IMS localization for one electron and a row of nuclei

(a) One electron has H = −∇² − Σ2Zᵢ/rᵢ in Rydberg units, with fixed charges Z = (1, 1, 3, 1) on a line at x = (0, 4, 12, 18). Enclose its lowest energy E₀, without the nuclei's repulsion.
(b) As in (a), with x = (0, 6, 18, 27).
(c) As in (a), with x = (0, 16, 48, 72).

Bounds are rounded outwards (lower ones down, upper ones up), and each ramp's cost is rounded up. Percentage gaps come from the rounded numbers as printed.

(a) Sharing the kinetic energy in proportion to the charges gives the united atom's energy. The united atom gives E₀ ≥ −(1 + 1 + 3 + 1)² = −36. To use the distances, write H = ΣJHJ − Σ|∇J|² for cut-offs J on overlapping slabs, with ΣJ² = 1. A cosine ramp of width w costs π²/(4w²) < 5/(2w²), and a slab pays for its narrower ramp. With the kinetic energy a slab's own nucleus gives at least −Z², and each other one at least −2Z over its distance from the slab.

With the ramps on [2, 3], [9, 11] and [13, 15], the slabs give
  around x = 0: −1 − 2 − 2/3 − 2/15 − 5/2 = −63/10 = −6.3
  around x = 4: −1 − 1 − 6 − 2/7 − 5/2 = −151/14 > −10.79
  around x = 12: −9 − 2/9 − 2/5 − 2/3 − 5/8 = −3929/360 > −10.92
  around x = 18: −1 − 2/13 − 2/9 − 6 − 5/8 = −7489/936 > −8.01
and E₀ is at least the least of these.

The 1s state of charge Z has ⟨1/r⟩ = 1/R − (1/R + Z)e^(−2ZR) about a point at distance R. The 1s state at x = 12 gives E₀ ≤ −9 − 1/6 + 37e^(−72)/6 − 1/4 + 25e^(−48)/4 − 1/3 + 19e^(−36)/3 < −9.74.

So −10.92 ≤ E₀ ≤ −9.74, a gap of 12% of the upper bound's size.

(b) The united atom gives E₀ ≥ −(1 + 1 + 3 + 1)² = −36.

With the ramps on [2, 5], [14, 17] and [19, 22], the slabs give
  around x = 0: −1 − 2 − 6/13 − 1/11 − 5/18 = −9859/2574 > −3.84
  around x = 6: −1 − 1 − 6 − 1/5 − 5/18 = −763/90 > −8.48
  around x = 18: −9 − 1/7 − 1/4 − 2/5 − 5/18 = −12689/1260 > −10.08
  around x = 27: −1 − 2/19 − 2/13 − 6 − 5/18 = −33509/4446 > −7.54
and E₀ is at least the least of these.

The 1s state at x = 18 gives E₀ ≤ −9 − 1/9 + 55e^(−108)/9 − 1/6 + 37e^(−72)/6 − 2/9 + 56e^(−54)/9 < −9.49.

So −10.08 ≤ E₀ ≤ −9.49, a gap of 6.2% of the upper bound's size.

(c) The united atom gives E₀ ≥ −(1 + 1 + 3 + 1)² = −36.

With the ramps on [7, 11], [40, 47] and [49, 56], the slabs give
  around x = 0: −1 − 2/5 − 6/37 − 2/61 − 5/32 > −1.752
  around x = 16: −1 − 2/7 − 6 − 2/25 − 5/32 = −42123/5600 > −7.522
  around x = 48: −9 − 1/20 − 1/12 − 1/8 − 5/98 = −54739/5880 > −9.310
  around x = 72: −1 − 2/49 − 2/33 − 6 − 5/98 = −23131/3234 > −7.153
and E₀ is at least the least of these.

The 1s state at x = 48 gives E₀ ≤ −9 − 1/24 + 145e^(−288)/24 − 1/16 + 97e^(−192)/16 − 1/12 + 73e^(−144)/12 < −9.187.

So −9.310 ≤ E₀ ≤ −9.187, a gap of 1.3% of the upper bound's size.